Contact forces on a line: energy bounds for AAABC with masses 3 : 4 : 2

Particles on a continuous line, at zero total momentum, have H = Σpᵢ²/2mᵢ − Σgᵢⱼ δ(xᵢ − xⱼ), with ħ = 1, masses m_A = 3, m_B = 4 and m_C = 2, and couplings g_AA = 3, g_AB = 2, g_AC = 3 and g_BC = 3. Like particles are bosons. Bound the bottom E of the spectrum of AAABC, and test its stability.

Bounds given as decimals are rounded outwards (lower ones down, upper ones up), and decimal values of ε down. Percentages come from the printed numbers.

Pairs. If the kinetic energy is shared out as Σaᵢⱼpᵢⱼ², with pᵢⱼ conjugate to xᵢ − xⱼ, each attractive pair contributes at least −g²/4a. With μ the reduced mass, the naive a = 1/(8μ) drops the pairs' overall motion, and Hall and Post's a = (mᵢ + mⱼ)/(2μΣm) does not. Their optimized version also mixes spectators' momenta into each pᵢⱼ (particles are numbered alphabetically). Percentages are gaps to the best upper bound, relative to its size.
The attractive pairs AA, AB, AC and BC get a = (1/12, 7/96, 5/48, 3/32) and E ≥ 3 × (−27) + 3 × (−96/7) + 3 × (−108/5) − 24 = −7383/35 (101%), or a = (2/15, 49/360, 5/36, 3/20) and E ≥ 3 × (−135/8) + 3 × (−360/49) + 3 × (−81/5) − 15 ≥ −136.3 (30%). With p₁₂ = (p₁ − p₂)/2, p₁₄ = (p₁ − p₄)/2 + (1/78)(p₂ + p₃) − (1/78)p₅, p₁₅ = (p₁ − p₅)/2 + (3/44)(p₂ + p₃) + (1/22)p₄ and p₄₅ = (p₄ − p₅)/2 + (5/86)(p₁ + p₂ + p₃), the shares can be a = (0.1507, 0.09927, 0.1610, 0.1605), rounded down, and E ≥ −131.0 (25%).

Orderings. Cut space into the orderings of the particles, and split each contact's g into shares y and y′ for the two orderings that meet there. In one ordering, give the particles numbers u that step up by y from left to right. Completing the squares |∂ᵢΨ + 2mᵢuᵢΨ|², with Σmu shifted to 0, absorbs those shares and leaves the energy ε = −2[Σmu² − (Σmu)²/Σm], so E ≥ min ε. One choice is y = g/2. Another is Barta's, 2mᵢuᵢ = −∂ᵢ ln ψ for ψ = exp(−Σκᵢⱼ|xᵢ − xⱼ|) with κ = μg, and then ε is ψ's local energy. Mirror images are counted together.
Here κ = 9/2 (AA), 24/7 (AB), 18/5 (AC) and 4 (BC).
ordering | ε for y = g/2 | 2mu from ψ | its ε
AAABC | −489/5 | −561/35, −246/35, 69/35, 44/7, 74/5 | −111.4
AAACB | −741/5 | −561/35, −246/35, 69/35, 34/5, 100/7 | −88.8
AABAC | −221/3 | −561/35, −246/35, −4/7, 309/35, 74/5 | −118.9
AABCA | −531/5 | −561/35, −246/35, −4/7, 38/5, 561/35 | −108.4
AACAB | −1963/15 | −561/35, −246/35, −2/5, 321/35, 100/7 | −90.7
AACBA | −123 | −561/35, −246/35, −2/5, 52/7, 561/35 | −100.9
ABAAC | −1222/15 | −561/35, −52/7, −6/35, 309/35, 74/5 | −117.5
ABACA | −1417/15 | −561/35, −52/7, −6/35, 38/5, 561/35 | −107.0
ACAAB | −377/3 | −561/35, −38/5, 6/35, 321/35, 100/7 | −96.8
BAAAC | −1663/15 | −100/7, −321/35, −6/35, 309/35, 74/5 | −107.3
Halving is limited by AAACB, where u = (0, 3/2, 3, 9/2, 6) and E ≥ −2[873/4 − (93/2)²/15] = −741/5 (41%). Barta's choice is limited by AABAC, and gives E ≥ −118.9 (13%).

Best shares. Maximizing min ε, with y + y′ ≥ g at each contact, is a convex problem, whose solution is rounded here. The last column compares its multipliers with the orderings' probabilities in the best one-term trial state, each rounded so that they add up to 1.
ordering | y | ε | probability
AAABC | 1.5, 1.5, 0.619, 2.45 | −105.1 | 0.118 / 0.115
AAACB | 1.5, 1.5, 1.408, 0.55 | −105.1 | 0.093 / 0.101
AABAC | 1.5, 1.083, 1.381, 2.03 | −105.1 | 0.114 / 0.110
AABCA | 1.5, 1.045, 1.817, 0.97 | −105.1 | 0.096 / 0.096
AACAB | 1.5, 1.244, 1.592, 0.518 | −105.1 | 0.087 / 0.092
AACBA | 1.5, 1.179, 1.183, 1.482 | −105.1 | 0.091 / 0.092
ABAAC | 1.538, 0.917, 1.5, 1.988 | −105.1 | 0.111 / 0.105
ABACA | 1.509, 0.955, 1.821, 1.012 | −105.1 | 0.092 / 0.092
ACAAB | 1.059, 1.756, 1.5, 0.491 | −105.1 | 0.089 / 0.092
BAAAC | 0.462, 1.5, 1.5, 1.941 | −105.1 | 0.109 / 0.105
So E ≥ −105.1, and with six decimals in y, E ≥ −105.05 (0.21%, 0.1 s).

Upper bounds. The state exp(−Σ c × gap between neighbours) is continuous if each rate c depends only on the two groups that the gap separates, and an ordering then has weight Π1/c, as does its mirror image.
Barta's ψ has c = 561/35 (A|AABC), 100/7 (B|AAAC), 74/5 (C|AAAB), 807/35 (AA|ABC), 821/35 (AB|AAC), 827/35 (AC|AAB) and 738/35 (BC|AAA), and the weighted mean of its unrounded ε gives E ≤ −104.4. Rates (16, 16, 14, 23, 24, 23, 22) give −104.69, and a sum of six such terms gives −104.83 (4.6 s).

Result. The same method bounds the fragments, whose energies are the break-up thresholds. For the whole cluster, −105.05 ≤ E ≤ −104.83. The thresholds obey E(AAAC) ≥ −60.68, E(AABC) ≥ −50.61, E(AAAB) ≥ −50.29 and E(AAA) + E(BC) ≥ −33.00, and the rest are no lower than the last, so AAABC is stable by at least 44.